Second-order bounds on the N5–O6 π bond order in benzofurazan

Benzofurazan, C₆H₄N₂O, has the SMILES c1ccc2nonc2c1, whose order numbers its heavy atoms. It is held planar, with these (y, z) in Å and their images under y → −y: C1 (−0.72, −1.47), C3 (1.45, −0.32), C4 (0.72, 0.91), N5 (1.14, 2.16), O6 (0, 2.91). Hydrogens lie on the outer bisectors, with C–H = 1.09 Å. Ĥ is the Coulomb Hamiltonian of 8 of its 10 valence π electrons (54 electrons in all are frozen) in 8 orbitals: π₂² π₃² π₄² π₅² of Hartree–Fock (RHF) in cc-pVDZ, and the 4 virtual π combinations closest to the STO-3G space. Its rounded integrals define a finite-basis problem, not the continuum one. Energies are in Eh, with totals counted from E(RHF) = −413.207 Eh. The Fock levels are π₂ −0.528, π₃ −0.458 (24% each on N5 and N7), π₄ −0.397 (20% on O6), π₅ −0.337 (23% each on C3 and C9), π₆ 0.096 (20% each on N5 and N7), π₇ 0.244 (22% each on C1 and C2), π₈ 0.256 (21% each on C3 and C9) and π₉ 0.439 (18% each on C4 and C8). Percentages are uncertified weights of orbitals on atoms and, below, of vectors in excitations i → a of the RHF determinant (only the largest are listed).

ψ is the lowest of 900 ¹A₁ states (in C₂v), and A is the N5–O6 π bond order, ½(u†v + v†u) summed over spin, for their atomic p_x orbitals u and v, averaged over its C₂v images. Operators are projected on these states. Atomic orbitals are the valence STO-3G functions, projected on all valence π orbitals, inactive ones included, and Löwdin-orthogonalized. Enclose ⟨A⟩ in ψ with a width quadratic in the error of the trial states φ: the normalized Møller–Plesset wavefunctions through a given order. A sharp floor under the second level may be used. Bounds are rounded outwards. Widths are taken from the printed bounds; other table entries, intermediate steps and diagnostics use unrounded values.

As exceptions, shares of the width and ratios quoted in the text come from the printed numbers. The bound s on the sine of φ's angle to ψ is rounded up.

The one-electron matrix of A has the rounded eigenvalues −0.3482, 0 (×6), 0.0617, and the frozen electrons add 0.5731. Filling the unrounded ones from either end with 4 pairs gives A₋ = −0.124 ≤ A ≤ A₊ = 0.697. The second ¹A₁ level (41% π₄ → π₆), rounded down, is β = 0.153. A verified Cholesky factorization of Ĥ − β plus a rank-one term proves that only ψ lies below it (this step needs the whole matrix, and is not timed below). Let E and a be the means in φ, r = (Ĥ − E)φ, σ = ‖r‖ and f = (A − a)φ. By Temple and Eckart, the sine of φ's angle to ψ is at most s = σ/√(σ² + (β − E)²).

For x ⊥ φ, subtracting [Ĥ, |x⟩⟨φ| − |φ⟩⟨x|] from A leaves ⟨A⟩ unchanged since ψ is an eigenstate (the hypervirial theorem). In φ, the mean becomes a′ = a − 2⟨r, x⟩ and the spread ρ = ‖f − Kx‖, where K is Ĥ − E projected off φ. Splitting ψ along and across φ then puts ⟨A⟩ between a′ ∓ 2sρ + s²(A∓ − a′ ∓ 2σ‖x‖), and solving Kx ≈ f removes the term linear in s.

Order 6 has E = −0.0969 and σ = 0.007046, so s = 0.007046/√(0.007046² + 0.2499²) ≈ 0.0282. It has a = 0.383283, ‖f‖ = 0.2572 and ⟨r, f⟩ = 7.62×10⁻⁵. On f, K has mean 0.45338 and root mean square 0.49121, so the best multiple is x = (0.45338/0.49121²) f = 1.88 f, with ρ = 0.2572×√(1 − (0.45338/0.49121)²) ≈ 0.0990. With x minimizing ρ among m vectors f, Kf, …:
m | ms | ρ | ‖x‖ | a′ | 2sρ | lower | upper
0 | – | 0.257 | 0 | 0.383283 | 0.0145 | 0.368 | 0.399
1 | 2 | 0.0990 | 0.483 | 0.382996 | 0.00558 | 0.377 | 0.389
2 | 7 | 0.0488 | 0.603 | 0.382897 | 0.00275 | 0.3797 | 0.3860
4 | 12 | 0.0140 | 0.673 | 0.382903 | 0.000790 | 0.3817 | 0.3840
8 | 17 | 0.00202 | 0.685 | 0.382939 | 0.000114 | 0.38241 | 0.38331
16 | 25 | 1.96×10⁻⁵ | 0.686 | 0.382951 | 1.10×10⁻⁶ | 0.38253 | 0.38321

At m = 16 the bounds are 0.382951 − 1.10×10⁻⁶ − 0.000794×(0.5070 + 0.0097) and 0.382951 + 1.10×10⁻⁶ + 0.000794×(0.3140 + 0.0097). The two terms in ρ are then 0.32% of the width, against 94% at m = 0. The last x is 51% π₄ → π₆, 15% π₂ → π₆ and 12% π₄ → π₈, and its largest contributions to a′ − a are 0.00023 (π₄ → π₆), −0.00011 (π₄ → π₈) and −4.9×10⁻⁵ (π₄ π₅ → π₆ π₇).

Diagonalization gives 0.382940, from which these errors are counted. Each row uses the first m within 15% of its best width, and the last column divides its width by 0.0194, the distance from RHF's 0.4023 to the uncertified true 0.3829 (A₋ or A₊ marks a bound no better than that):
φ | dimension | σ | s | error of a | of the last a′ | width at m = 0 | m used | lower | upper | relative width
RHF | 1 | 0.270 | 0.870 | 0.019 | 0.017 | 0.82 | 0 | A₋ | A₊ | 42
order 1 | 81 | 0.120 | 0.464 | 0.014 | 0.0040 | 0.66 | 8 | 0.23 | 0.50 | 14
order 2 | 611 | 0.0659 | 0.261 | 0.010 | 0.0011 | 0.33 | 8 | 0.341 | 0.414 | 3.8
order 3 | 891 | 0.0383 | 0.153 | 0.0058 | 0.00036 | 0.19 | 8 | 0.369 | 0.393 | 1.2
order 4 | 900 | 0.0221 | 0.0884 | 0.0028 | 0.00012 | 0.098 | 8 | 0.3784 | 0.3862 | 0.40
order 6 | 900 | 0.00705 | 0.0282 | 0.00034 | 1.1×10⁻⁵ | 0.031 | 16 | 0.38253 | 0.38321 | 0.035
order 8 | 900 | 0.00210 | 0.00842 | −7.2×10⁻⁵ | 9.5×10⁻⁷ | 0.0089 | 16 | 0.382904 | 0.382964 | 0.0031

For RHF the commutator gains less than 15%. From order 1 to order 8, s falls 55-fold, the plain width 74-fold and the corrected one 4500-fold. The RHF value, 0.4022983, is first excluded by order 3, and order 8 proves that correlation in this space lowers ⟨A⟩ by 0.019334 to 0.019395. Of the uncertified shift, −0.0194, changes of occupation (chiefly π₃ −0.068, π₄ −0.063, π₅ −0.109, π₆ +0.127 and π₈ +0.064) supply −0.0169. The other −0.0025 is off-diagonal, A_pq times the density matrix, with its largest terms from π₄–π₆ (2×0.131×(−0.0107) ≈ −0.0028), π₄–π₈ (2×0.0855×0.00847 ≈ 0.0014) and π₂–π₄ (2×0.0390×(−0.00929) ≈ −0.00072).